Pairing of 30 active protons in orbits of a spherical Nilsson potential: quasi-spin bounds

Above a frozen core, the model keeps six levels (0f7/2, 0f5/2, 1p3/2, 1p1/2, 0g9/2, 0g7/2) at ε = 0, 3.4, 3.8, 5.3, 6.7, 11 MeV, with room for Ω = 4, 3, 2, 1, 5, 4 time-reversed pairs. All 30 protons are paired (seniority 0). With p_j pairs in level j, and S₊ = Σ S_j₊ creating a pair in any state,
H = 6.8 p₂ + 7.6 p₃ + 10.6 p₄ + 13.4 p₅ + 22 p₆ − G S₊S₋, G = 1 MeV.
Bound the lowest energy E in this sector.

Bounds are rounded outwards (lower ones down, upper ones up), and the terms that go into them to the safe side. Gaps come from the printed numbers, unless stated otherwise.

The levels are quasi-spins 2, 3/2, 1, 1/2, 5/2, 2, with S_j₊S_j₋ = p_j(Ω_j − p_j + 1). The Fermi sea p = (4, 3, 2, 1, 5, 0) gives E ≤ 113.2 − 1·(4·1 + 3·1 + 2·1 + 1·1 + 5·1) = 98.2. The total quasi-spin is ≤ 19/2, so its Casimir gives S₊S₋ ≤ 15·5 = 75 and E ≥ 113.2 − 1·75 = 38.2. The state φ that attains 75 fills each level to 15/19, and has energy (15/19)·201.2 − 75 ≤ 83.85.

Schur complement. The state φ draws 15 of 19 places without replacement, so its energy variance is (15·4/18)·[3200.4/19 − (201.2/19)²] ≤ 187.684. Orthogonal to φ the quasi-spin is ≤ 17/2, so S₊S₋ ≤ 14·4 and H ≥ 113.2 − 1·56 = 57.2. With φ's energy rounded down, the lower root of (83.842 − E)(57.2 − E) = 187.684 gives E ≥ 51.41.

Cauchy–Schwarz. Here the hole ordering S₊S₋ = S₋S₊ + 11 does better. With weights w = 0.139, 0.137, 0.095, 0.055, 0.279, 0.295 of sum 1, S₋S₊ ≤ Σ S_j₋S_j₊/w_j, so H ≥ Σ f_j(p_j) − 11 with convex f_j:
f₁ = −(1/0.139)(p + 1)(4 − p), increments −14.39, 0, 14.39, 28.78
f₂ = 6.8 p − (1/0.137)(p + 1)(3 − p), increments −0.50, 14.10, 28.70
f₃ = 7.6 p − (1/0.095)(p + 1)(2 − p), increments 7.60, 28.65
f₄ = 10.6 p − (1/0.055)(p + 1)(1 − p), increments 28.78
f₅ = 13.4 p − (1/0.279)(p + 1)(5 − p), increments 2.65, 9.82, 16.98, 24.15, 31.32
f₆ = 22 p − (1/0.295)(p + 1)(4 − p), increments 15.22, 22.00, 28.78, 35.56
The 15 smallest increments end at 28.78 (next: 28.78) and give p = (4, 3, 2, 0, 4, 2), so E ≥ 0 + 20.4 + 15.2 − 18.182 + 35.678 + 23.661 − 11 ≥ 65.75.

Two-level pieces. Write H as a sum of five pieces, each with one step of the spectrum and a share of G, so that E is at least the sum of their minima. With q pairs above level k, a piece is tridiagonal in q, for two quasi-spins that Perron–Frobenius makes maximal.
k | piece | quasi-spins | q | lowest ≥
1 | 6.8 q − 0.1 S₊S₋ | 2, 15/2 | 11 to 15 | 68.640
2 | 0.8 q − 0.03 S₊S₋ | 7/2, 6 | 8 to 12 | 4.725
3 | 3 q − 0.16 S₊S₋ | 9/2, 5 | 6 to 10 | 9.524
4 | 2.8 q − 0.16 S₊S₋ | 5, 9/2 | 5 to 9 | 5.870
5 | 8.6 q − 0.55 S₊S₋ | 15/2, 2 | 0 to 4 | −19.174
Piece 1 has diagonal (68.9, 76.2, 83.9, 92, 100.5) and off-diagonal −0.1·(√192, √234, √168, √60). Shifted by −68.640, its pivots are 0.260, 0.175, 1.92, 22.5, 32 > 0.
Piece 2 has diagonal (4.99, 5.76, 6.65, 7.66, 8.79) and off-diagonal −0.03·(√252, √360, √330, √192). Shifted by −4.725, its pivots are 0.265, 0.179, 0.116, 0.385, 3.6 > 0.
Piece 3 has diagonal (11.76, 13.96, 16.8, 20.28, 24.4) and off-diagonal −0.16·(√252, √384, √378, √240). Shifted by −9.524, its pivots are 2.24, 1.55, 0.937, 0.432, 0.64 > 0.
Summing all five, E ≥ 69.58.

Barta. No off-diagonal element of H is positive, so E is at least the least local energy Hψ/ψ of any ψ > 0. With the amplitude Π x_j^p_j on each placement of the 15 pairs, Hψ/ψ = Σ 2ε_j p_j − G[15 + (Σ p_j/x_j)(Σ (Ω_j − p_j) x_j)]. For x = 1, 0.792, 0.767, 0.677, 0.589, 0.326, the five lowest of the 98 fillings p and the highest are
(4, 0, 1, 1, 5, 4): 173.2 − 1·(15 + 27.54·3.143) ≥ 71.64
(4, 3, 2, 1, 5, 0): 113.2 − 1·(15 + 20.362·1.304) ≥ 71.64
(4, 0, 2, 0, 5, 4): 170.2 − 1·(15 + 27.3665·3.053) ≥ 71.65
(4, 1, 1, 0, 5, 4): 169.4 − 1·(15 + 27.326·3.028) ≥ 71.65
(4, 1, 0, 1, 5, 4): 172.4 − 1·(15 + 27.499·3.118) ≥ 71.65
(2, 3, 2, 1, 5, 2): 157.2 − 1·(15 + 24.497·2.652) ≥ 77.23
So E ≥ 71.64.

The projected BCS state (S₁₊ + 0.76 S₂₊ + 0.74 S₃₊ + 0.64 S₄₊ + 0.55 S₅₊ + 0.31 S₆₊)¹⁵|0⟩/15! has a squared norm of about 0.00336, the t¹⁵ coefficient of (1 + t)⁴ (1 + 0.5776 t)³ (1 + 0.5476 t)² (1 + 0.4096 t) (1 + 0.3025 t)⁵ (1 + 0.0961 t)⁴. It has ⟨p⟩ ≈ 3.72, 2.65, 1.75, 0.839, 3.96, 2.09 and, from unrounded values, Σ 2ε_j⟨p_j⟩ ≤ 139.1577 and ⟨S₊S₋⟩ ≥ 65.2421, so E ≤ 139.1577 − 1·65.2421 ≤ 73.916. Barta's least and greatest local energies Hψ/ψ for a converged ψ > 0 (98 components, 20 ms) give 73.898 ≤ E ≤ 73.899, with ⟨p⟩ ≈ 3.72, 2.65, 1.75, 0.839, 3.95, 2.09. That upper bound is a gain of 24.301 MeV on the sea, of which this projected state misses 0.070%.

The column G = 1 gives the gap from each lower bound above to 73.899, as a share of that gain. The other two use their own gains, and retuned, unrounded bounds.
method | G = 0.25 | G = 1 | G = 4 | time
Casimir | 3172% | 147% | 22% | <1 ms
Schur | 3044% | 93% | 1.4% | <1 ms
Cauchy–Schwarz | 1.6% | 34% | 24% | 40 ms
two-level pieces | 96% | 18% | 0.77% | 0.1 s
Barta | 214% | 9.3% | 0.26% | 40 ms